Bounds on the addition energy of a 12-site piece of the square lattice in the extended Hubbard model

The sites, with one orbital each, lie on a square grid:

             1
 2   3   4   5
 6       7   8   9
10  11  12

The 13 nearest-neighbour bonds are 2–3–4–5, 7–8–9, 10–11–12, 1–5, 2–6, 4–7, 5–8, 6–10 and 7–12. The Hamiltonian is H = −t Σ hᵢⱼ + U Σ nᵢ↑nᵢ↓ + V Σ (nᵢ − 1)(nⱼ − 1), where hᵢⱼ = Σσ (c†ᵢσ cⱼσ + h.c.) hops along a bond. Here t = 1, U = 12 and V = 3 on the bonds, so energies are in units of t.

E(N) is the lowest energy of this finite lattice model with N electrons and any spin. We bound Δ = E(9) + E(7) − 2E(8).

Bounds are rounded outwards (lower ones down, upper ones up). Differences and percentages come from the printed numbers.

The one-electron levels are ±2.467, ±1.777, ±1.467, ±1, ±0.777 and 0 (twice), so eight free electrons close a shell below a gap of 0.223. Site by site, the frontier orbitals are (0.32, 0, −0.32, −0.32, 0.32, 0.32, −0.32, 0.32, 0.32, 0.32, 0, −0.32) at −1 and (0.50, −0.23, −0.05, 0.19, 0.39, −0.13, −0.19, −0.39, −0.50, 0.13, 0.23, 0.05) at −0.777. The interaction alone is least for occupations such as 111100010101, 111110010101 and 111111110010, with 7, 8 and 9 electrons.

energy | N = 7 | N = 8 | N = 9 | second difference
free electrons | −12.422 | −13.422 | −14.199 | 0.223
least interaction energy | 0 | 0 | 0 | 0
best determinant found (upper bounds) | −5.620 | −5.950 | −5.781 | 0.499
Lanczos vector (upper bounds) | −6.813 | −7.645 | −7.727 | 0.750

The Lanczos vectors have spins 1/2, 0 and 1/2. To prove Δ > 0, lower bounds on E(7) and E(9) must add up to more than 2×(−7.645) = −15.290. For each N we minimize ⟨H⟩ over moments for which ⟨A†B⟩ is a positive semidefinite matrix and ⟨A†(Σnᵢ − N)⟩ = 0, averaging over the symmetry (1↔9, 2↔11, 3↔12, 4↔7, 5↔8, 6↔10), and verify the dual solution in interval arithmetic. For N = 7 and 9 every multiplet has a member with total Sᶻ = ½, so that is fixed too. Rung 0 draws A and B from 1, cᵢσ, nᵢ, nᵢ↑nᵢ↓, cᵢ↑cᵢ↓ and the spins Sᵢ, and each later rung adds a family, all together with adjoints, spin-rotated images and i ↔ j.

rung | added | most moments | seconds | E(7) ≥ | E(8) ≥ | E(9) ≥ | Δ ≥ | Δ ≤
0 | – | 468 | 0.4 | −15.664 | −17.781 | −19.014 | −19.388 | 21.022
1 | nᵢ↓cᵢ↑ on the 12 sites | 672 | 0.6 | −14.225 | −15.734 | −15.891 | −14.826 | 16.928
2 | c†ᵢσ cⱼσ′ and cᵢσ cⱼσ′ on the 13 bonds | 1960 | 14 | −9.268 | −11.004 | −11.417 | −5.395 | 7.468
3 | Sᶻᵢcⱼ↑ + S⁻ᵢcⱼ↓ on the 13 bonds | 2730 | 25 | −9.179 | −10.880 | −11.264 | −5.153 | 7.220
4 | nᵢcⱼ↑ on the 13 bonds | 4012 | 71 | −8.544 | −9.774 | −9.963 | −3.217 | 5.008

No rung decides the sign of Δ, which the trial states put at 0.750. The last brackets on the three energies are 1.731, 2.129 and 2.236 wide, which makes that on Δ 8.225 wide, or 1097% of the trial states' |Δ|.

Rung 3 gives these bounds when it is told less about the sector.

rung 3 with | E(7) ≥ | E(8) ≥ | E(9) ≥ | Δ ≥ | Δ ≤
no condition on Sᶻ | −9.307 | −10.880 | −11.369 | −5.386 | 7.220
only ⟨Σnᵢ⟩ = N | −9.307 | −10.880 | −11.369 | −5.386 | 7.220

These are some of the last rung's uncertified moments, with the symmetry-averaged trial states' in brackets.

moment | N = 7 | N = 8 | N = 9
⟨n₁⟩ | 0.283 (0.262) | 0.515 (0.438) | 0.766 (0.761)
⟨n₂⟩ | 0.613 (0.672) | 0.665 (0.654) | 0.737 (0.731)
⟨n₃⟩ | 0.580 (0.503) | 0.669 (0.688) | 0.739 (0.740)
⟨n₄⟩ | 0.670 (0.716) | 0.728 (0.779) | 0.767 (0.786)
⟨n₅⟩ | 0.750 (0.756) | 0.742 (0.722) | 0.757 (0.742)
⟨n₆⟩ | 0.604 (0.591) | 0.681 (0.718) | 0.734 (0.741)
Σ⟨nᵢ↑nᵢ↓⟩ | 0.125 (0.125) | 0.208 (0.224) | 0.297 (0.291)

Around other electron numbers, rung 2 gives:

N | E(N) ≥ | E(N) ≤ | Δ ≥ | trial Δ | Δ ≤
4 | 3.339 | 4.257 | – | – | –
5 | −2.297 | −0.745 | −1.807 | 1.116 | 4.220
6 | −6.636 | −4.631 | −2.303 | 1.704 | 5.714
7 | −9.268 | −6.813 | −4.014 | 1.350 | 6.260
8 | −11.004 | −7.645 | −5.395 | 0.750 | 7.468
9 | −11.417 | −7.727 | −6.437 | 0.747 | 8.127
10 | −10.887 | −7.062 | −6.071 | 0.892 | 8.542
11 | −8.778 | −5.505 | −4.872 | 0.272 | 6.818
12 | −4.995 | −3.676 | – | – | –